Limits on short-range order in an alloy on the pyrochlore lattice

The infinite pyrochlore lattice has sites (0,0,0), (1,1,0), (1,0,1), (0,1,1), repeated with periods (2,2,0), (2,0,2) and (0,2,2), with metric R² = x² + y² + z². A fraction θ of the sites hold solute atoms (n = 1), and the rest host atoms (n = 0). Each symmetry class of pairs has a mean P = ⟨nᵢnⱼ⟩ and a Warren–Cowley parameter α = (P − θ²)/(θ − θ²).

class | R² | example | pairs per site
1 | 2 | (0,0,0) to (1,1,0) | 3
3 | 8 | (0,0,0) to (−2,2,0), no site at its midpoint | 3
3′ | 8 | (0,0,0) to (2,2,0), a site at its midpoint | 3
4 | 10 | (0,0,0) to (−3,1,0) | 6

Bound α₄ from both sides, over all arrangements with (θ, α₁, α₃, α₃′) = (1/3, −0.25, −0.25, −0.25), (1/3, −0.05, −0.15, 0.25), (1/4, 0.5, 0.05, 0.25) or (1/2, −0.25, −0.3, 0.35).

An inequality that holds in every state of a small cluster can be averaged over all the cluster's symmetry images. That makes it a linear constraint on the moments (θ, P₁, P₃, P₃′, P₄) in any configuration, periodic or not. Below, a, b, c, … are the values on a cluster's sites, in order, and brackets give the classes of their pairs. Coexisting domains of periodic structures attain any weighted mean of their moments.

For (1/3, −0.25, −0.25, −0.25), P = (1 + 2α)/9.
On the regular tetrahedron a (0,0,0), b (1,1,0), c (1,0,1), d (0,1,1) [all pairs in class 1], the integer N = a+b+c+d has ⟨N⟩ = 4θ and ⟨N²⟩ = 4θ + 12P₁, so (N−1)(N−2) ≥ 0 gives L₁ = 1 − 4θ + 6P₁ ≥ 0.
P₁ = (4θ + L₁ − 1)/6 ≥ 1/18, so α₁ ≥ −1/4. Let I be solute atoms only where x + y + z ≡ 0 mod 4 (4-site cell, space group R-3m), with moments (1/4, 0, 1/4, 1/4, 0). Let II be solute atoms only where y ≡ 0 mod 2 (4-site cell, space group Imma), with moments (1/2, 1/6, 1/2, 1/2, 1/6). The mixture (2/3) I + (1/3) II attains it.
On (0,0,0), (1,1,0) [in class 1], L₂ = ⟨b(1−a)⟩ = θ − P₁ ≥ 0.
P₁ = θ − L₂ ≤ 1/3, so α₁ ≤ 1. Let III be the pure host, with moments (0, 0, 0, 0, 0). Let IV be the pure solute, with moments (1, 1, 1, 1, 1). The mixture (2/3) III + (1/3) IV attains it.

Now fix α₁ = −0.25, so that P₁ = 1/18.
Trivially P₃ ≥ 0, so α₃ ≥ −1/2. Let V be solute atoms only at (0,0,0), (−3,1,0), (5,1,0), (2,2,0), (0,−3,1), (0,1,1), (3,2,1), (0,5,1), (1,3,2), (−1,0,3), (3,0,3), (0,0,4), with periods (2,2,4), (−2,4,2), (4,4,−4) (36-site cell, space group P3₂12), with moments (1/3, 1/18, 0, 1/9, 5/36). Pure V attains it.
On (0,0,0), (−2,2,0) [in class 3], L₃ = ⟨b(1−a)⟩ = θ − P₃ ≥ 0.
P₃ = θ − L₃ ≤ 1/3, so α₃ ≤ 1. Let VI be solute atoms only at (1,1,0), (1,0,1), (1,4,1), with periods (2,0,2), (0,2,2), (2,2,−4) (8-site cell, space group C2/m), with moments (3/8, 1/12, 3/8, 1/4, 1/12). The mixture (1/3) I + (2/3) VI attains it.

Now fix α₃ = −0.25, so that P₁ = 1/18 and P₃ = 1/18.
On the regular tetrahedron a (0,0,0), b (2,2,0), c (2,0,2), d (0,2,2) [bc, bd, cd in class 3; ab, ac, ad in 3′], N = a+b+c+d has ⟨N⟩ = 4θ and ⟨N²⟩ = 4θ + 6P₃ + 6P₃′, so (N−1)(N−2) ≥ 0 gives L₄ = 1 − 4θ + 3P₃ + 3P₃′ ≥ 0.
P₃′ = (4θ + L₄ − 1 − 3P₃)/3 ≥ 1/18, so α₃′ ≥ −1/4. Let VII be solute atoms only at (0,0,0), (3,2,1), (1,3,2), (2,1,3), with periods (4,0,0), (0,4,0), (0,0,4) (16-site cell, space group P4₃32), with moments (1/4, 0, 0, 0, 0). Let VIII be solute atoms only where 2x + y ≡ 0, 1 mod 4 (8-site cell, space group P4₃22), with moments (1/2, 1/6, 1/6, 1/6, 1/6). The mixture (2/3) VII + (1/3) VIII attains it.
On the sites of L₄, N = b+c+d−a has ⟨N⟩ = 2θ and ⟨N²⟩ = 4θ + 6P₃ − 6P₃′, so N(N−1) ≥ 0 gives L₅ = θ + 3P₃ − 3P₃′ ≥ 0.
P₃′ = (θ + 3P₃ − L₅)/3 ≤ 1/6, so α₃′ ≤ 1/4. Let IX be solute atoms only at (0,0,0), (1,4,1), with periods (2,0,2), (0,2,2), (2,2,−4) (8-site cell, space group C2/c), with moments (1/4, 0, 1/12, 1/6, 1/12). Let X be solute atoms only at (0,0,0), (2,2,0), (1,5,0), (0,1,1), (3,2,1), (1,4,1), (1,3,2), (0,3,3), with periods (2,0,2), (2,4,−2), (−2,4,2) (16-site cell, space group C2/c), with moments (1/2, 1/6, 1/6, 1/3, 1/3). The mixture (1/3) IX + (1/2) V + (1/6) X attains it.

Now fix α₃′ = −0.25, so that P₁ = 1/18, P₃ = 1/18 and P₃′ = 1/18.
On the rectangle a (2,−2,0), b (3,−1,0), c (0,0,0), d (1,1,0) [ab, cd in 1; ac, bd in 3; ad, bc in 4], N = a+b+c+d has ⟨N⟩ = 4θ and ⟨N²⟩ = 4θ + 4P₁ + 4P₃ + 4P₄, so (N−1)(N−2) ≥ 0 gives L₆ = 1 − 4θ + 2P₁ + 2P₃ + 2P₄ ≥ 0.
P₄ = (4θ + L₆ − 1 − 2P₁ − 2P₃)/2 ≥ 1/18, so α₄ ≥ −1/4. The mixture (2/3) VII + (1/3) VIII attains it.
On a cluster of 14 sites, optimized weights (not listed), checked on all 2¹⁴ states, give L₇ = 53 − 150θ + 305P₁ + 60P₃ + 172P₃′ − 216P₄ ≥ 0.
P₄ = (53 − 150θ + 305P₁ + 60P₃ + 172P₃′ − L₇)/216 ≤ 197/1296, so α₄ ≤ 53/288. Let XI be solute atoms only at (0,0,0), (5,0,1), (0,1,1), (3,2,1), (2,0,2), (1,3,2), (2,1,3), (1,1,4), with periods (4,2,−2), (4,−2,2), (2,4,2) (24-site cell, space group Cc), with moments (1/3, 1/18, 1/36, 1/12, 5/36). Let XII be solute atoms only at (0,0,0), (4,0,0), (1,1,0), (3,2,1), (3,1,2), (3,0,3), (0,3,3), (0,1,5), with periods (4,2,−2), (4,−2,2), (2,4,2) (24-site cell, space group C2), with moments (1/3, 1/18, 1/12, 1/36, 1/9). The mixture (1/2) XI + (1/2) XII only reaches 1/16. These bounds on α₄ span 29% of a lone pair's range, −1/2 to 1.

For (1/3, −0.05, −0.15, 0.25), P = (1 + 2α)/9, so P₁ = 1/10, P₃ = 7/90 and P₃′ = 1/6.
On a cluster of 14 sites, optimized weights (not listed), checked on all 2¹⁴ states, give L₈ = 13 − 48θ + 33P₁ + 28P₃ − 26P₃′ + 54P₄ ≥ 0.
P₄ = (48θ + 26P₃′ + L₈ − 13 − 33P₁ − 28P₃)/54 ≥ 167/4860, so α₄ ≥ −373/1080. Let XIII be solute atoms only at (0,2,−2), (1,2,−1), (0,0,0), (2,2,0), (1,0,1), (3,2,1), (−2,3,1), (2,0,2), (3,0,3), (1,1,4), with periods (0,4,0), (4,0,4), (4,0,−4) (32-site cell, space group P222₁), with moments (5/16, 1/12, 1/12, 1/6, 1/24). Let XIV be solute atoms only at (1,3,−2), (2,1,−1), (0,0,0), (1,1,0), (3,3,0), (2,−1,1), (5,0,1), (0,1,1), (−1,2,1), (3,2,1), (0,5,1), (1,−1,2), (−1,1,2), (1,3,2), (1,−2,3), (−1,0,3), (3,0,3), (−2,1,3), (0,3,3), (0,0,4), (2,2,4), with periods (4,4,4), (4,−4,4), (−4,4,4) (64-site cell, space group C2), with moments (21/64, 3/32, 11/192, 29/192, 11/192). Let XV be solute atoms only at (3,0,−1), (2,1,−1), (1,2,−1), (0,3,−1), (−1,−1,0), (0,0,0), (2,2,0), (3,3,0), (3,−2,1), (2,−1,1), (1,0,1), (0,1,1), (−1,2,1), (−2,3,1), (4,2,2), (2,4,2), (3,0,3), (2,1,3), (1,2,3), (0,3,3), (1,0,5), (0,1,5), with periods (4,4,4), (4,−4,4), (−4,4,4) (64-site cell, space group C2/m), with moments (11/32, 11/96, 17/192, 37/192, 1/16). Let XVI be solute atoms only at (3,1,−2), (1,3,−2), (2,−2,0), (0,0,0), (2,2,0), (2,−1,1), (0,1,1), (1,4,1), (0,−2,2), (2,0,2), (0,2,2), (2,1,3), (0,3,3), (1,0,5), with periods (4,0,0), (0,4,4), (2,−4,6) (40-site cell, space group P-1), with moments (7/20, 1/15, 2/15, 11/60, 1/15). Let XVII be solute atoms only where x + y − z ≡ 0 mod 8 (8-site cell, space group R-3m), with moments (3/8, 1/4, 1/8, 1/4, 0). The mixture (34/273) XIII + (824/1365) XIV + (88/1365) XV + (1/7) XVI + (88/1365) XVII only reaches −1893/7280.
On a (4,0,0), b (1,1,0), c (2,2,0), d (1,0,1), e (4,1,1) [ae, bc, bd in 1; cd, ce in a further class 2, with R² = 6; ac in 3; ab, ad, be, de in 4], N = a−b+c−d+e has ⟨N⟩ = θ and ⟨N²⟩ = 5θ + 2P₁ + 2P₃ − 8P₄, so N(N−1) ≥ 0 gives L₉ = 2θ + P₁ + P₃ − 4P₄ ≥ 0.
P₄ = (2θ + P₁ + P₃ − L₉)/4 ≤ 19/90, so α₄ ≤ 9/20. Let XVIII be solute atoms only at (0,0,0), (1,1,0), (1,0,1), (0,1,1), with periods (4,0,0), (0,4,0), (0,0,4) (16-site cell, space group P-43m), with moments (1/4, 1/8, 0, 0, 1/8). Let XIX be solute atoms only at (1,−1,−2), (3,1,−2), (0,2,−2), (0,0,0), (2,2,0), (−1,3,0), (1,5,0), (2,−1,1), (0,1,1), (3,2,1), (1,4,1), (1,−2,3), (−1,0,3), (2,1,3), (0,3,3), (0,0,4), with periods (4,4,0), (4,−4,0), (2,0,6) (48-site cell, space group C2/c), with moments (1/3, 1/18, 1/18, 1/6, 7/36). Let XX be solute atoms only at (−1,1,−6), (0,2,−6), (1,3,−6), (0,−1,−5), (1,2,−5), (1,0,−3), (0,1,−3), (1,4,−3), (0,5,−3), (−2,0,−2), (−1,1,−2), (0,2,−2), (1,3,−2), (0,0,0), (1,1,0), (0,4,0), (1,5,0), (1,0,1), (0,1,1), (1,4,1), (0,5,1), (−1,0,3), (0,3,3), (0,0,4), (1,1,4), (0,4,4), (1,5,4), (0,−1,7), (−1,0,7), (1,2,7), (0,3,7), (0,2,10), with periods (2,−2,0), (4,4,0), (2,2,16) (64-site cell, space group Cmce), with moments (1/2, 13/48, 11/48, 1/4, 3/8). The mixture (28/255) III + (8/51) XVIII + (37/85) XIX + (4/17) X + (16/255) XX only reaches 291/680. These bounds on α₄ span 53% of a lone pair's range, −1/2 to 1.

For (1/4, 0.5, 0.05, 0.25), P = (1 + 3α)/16, so P₁ = 5/32, P₃ = 23/320 and P₃′ = 7/64.
On a (3,−1,0), b (0,0,0), c (1,1,0), d (2,2,0) [bc, cd in 1; ac in 3; bd in 3′; ab, ad in 4], N = a+b−c+d has ⟨N⟩ = 2θ and ⟨N²⟩ = 4θ − 4P₁ − 2P₃ + 2P₃′ + 4P₄, so N(N−1) ≥ 0 gives L₁₀ = θ − 2P₁ − P₃ + P₃′ + 2P₄ ≥ 0.
P₄ = (2P₁ + P₃ + L₁₀ − θ − P₃′)/2 ≥ 1/80, so α₄ ≥ −4/15. Let XXI be solute atoms only at (0,0,0), (1,1,0), (1,0,1), (0,3,3), with periods (2,0,2), (2,4,−2), (−2,4,2) (16-site cell, space group Ama2), with moments (1/4, 1/8, 1/24, 1/24, 0). Let XXII be solute atoms only at (0,−2,−2), (0,−1,−1), (−2,−2,0), (−1,−1,0), (0,0,0), (1,1,0), (3,−2,1), (2,−1,1), (1,0,1), (0,1,1), (1,−1,2), (2,0,2), (3,5,2), (1,−2,3), (3,0,3), (2,5,3), (0,4,4), (1,5,4), (1,4,5), (0,5,5), with periods (4,0,4), (4,0,−4), (0,8,0) (64-site cell, space group P-4m2), with moments (5/16, 7/32, 1/12, 1/8, 1/24). Let XXIII be solute atoms only where x + y − z ≡ 0, 6 mod 8 (8-site cell, space group R3m), with moments (1/2, 3/8, 1/4, 1/4, 1/8). The mixture (23/104) III + (177/520) XXI + (3/26) XXII + (17/65) XVII + (4/65) XXIII attains it.
On a cluster of 16 sites, optimized weights (not listed), checked on all 2¹⁶ states, give L₁₁ = 18θ − 17P₁ + 28P₃ − 10P₃′ − 19P₄ ≥ 0.
P₄ = (18θ − 17P₁ + 28P₃ − 10P₃′ − L₁₁)/19 ≤ 221/1520, so α₄ ≤ 42/95. Let XXIV be solute atoms only at (1,3,−2), (0,−1,−1), (1,2,−1), (0,0,0), (1,1,0), (1,0,1), (0,1,1), (1,−1,2), (0,2,2), (1,−2,3), (0,3,3), (0,4,4), with periods (4,0,0), (2,6,0), (2,0,6) (36-site cell, space group I4₁/amd), with moments (1/3, 5/27, 0, 1/9, 2/27). The mixture (21/64) III + (3/10) XVIII + (81/320) XXIV + (9/160) X + (1/16) IV only reaches 2/5. These bounds on α₄ span 53% of a lone pair's range, −1/3 to 1.

For (1/2, −0.25, −0.3, 0.35), P = (1 + α)/4, so P₁ = 3/16, P₃ = 7/40 and P₃′ = 27/80.
On a cluster of 16 sites, optimized weights (not listed), checked on all 2¹⁶ states, give L₁₂ = 17 − 38θ + 20P₁ + 44P₃ − 46P₃′ + 20P₄ ≥ 0.
P₄ = (38θ + 46P₃′ + L₁₂ − 17 − 20P₁ − 44P₃)/20 ≥ 243/800, so α₄ ≥ 43/200. Let XXV be solute atoms only at (0,0,0), (1,1,0), (2,2,0), (3,3,0), (1,0,1), (0,1,1), (3,2,1), (0,3,3), with periods (2,0,2), (2,4,−2), (−2,4,2) (16-site cell, space group P2₁/m), with moments (1/2, 3/8, 1/6, 1/3, 1/8). The mixture (7/8) X + (1/40) II + (1/10) XXV only reaches 7/30.
On a (3,−1,0), b (0,0,0), c (1,1,0), d (2,2,0), e (1,−1,2), f (2,0,2), g (3,1,2), k (0,2,2), add these lines, whose means follow the arrows:
  3(b + e) + d + g → 8θ
  −(bc + cd + ef + fg) → −4P₁
  2(ac + ag + cg + df + dk + fk) → 12P₃
  −2(ae + bd + bf + bk + ce + eg) → −12P₃′
  −(ab + ad + ek + gk) → −4P₄
  2be − 2dg → 0, in class 2
Over 2⁸ states the least sum is 0, so L₁₃ = 2θ − P₁ + 3P₃ − 3P₃′ − P₄ ≥ 0.
P₄ = 2θ − P₁ + 3P₃ − 3P₃′ − L₁₃ ≤ 13/40, so α₄ ≤ 3/10. The mixture (1/80) III + (183/200) X + (3/50) XXV + (1/80) IV attains it. These bounds on α₄ span 4.3% of a lone pair's range, −1 to 1. They rule out α₄ = 0.

The searches whose results were kept took 5 s.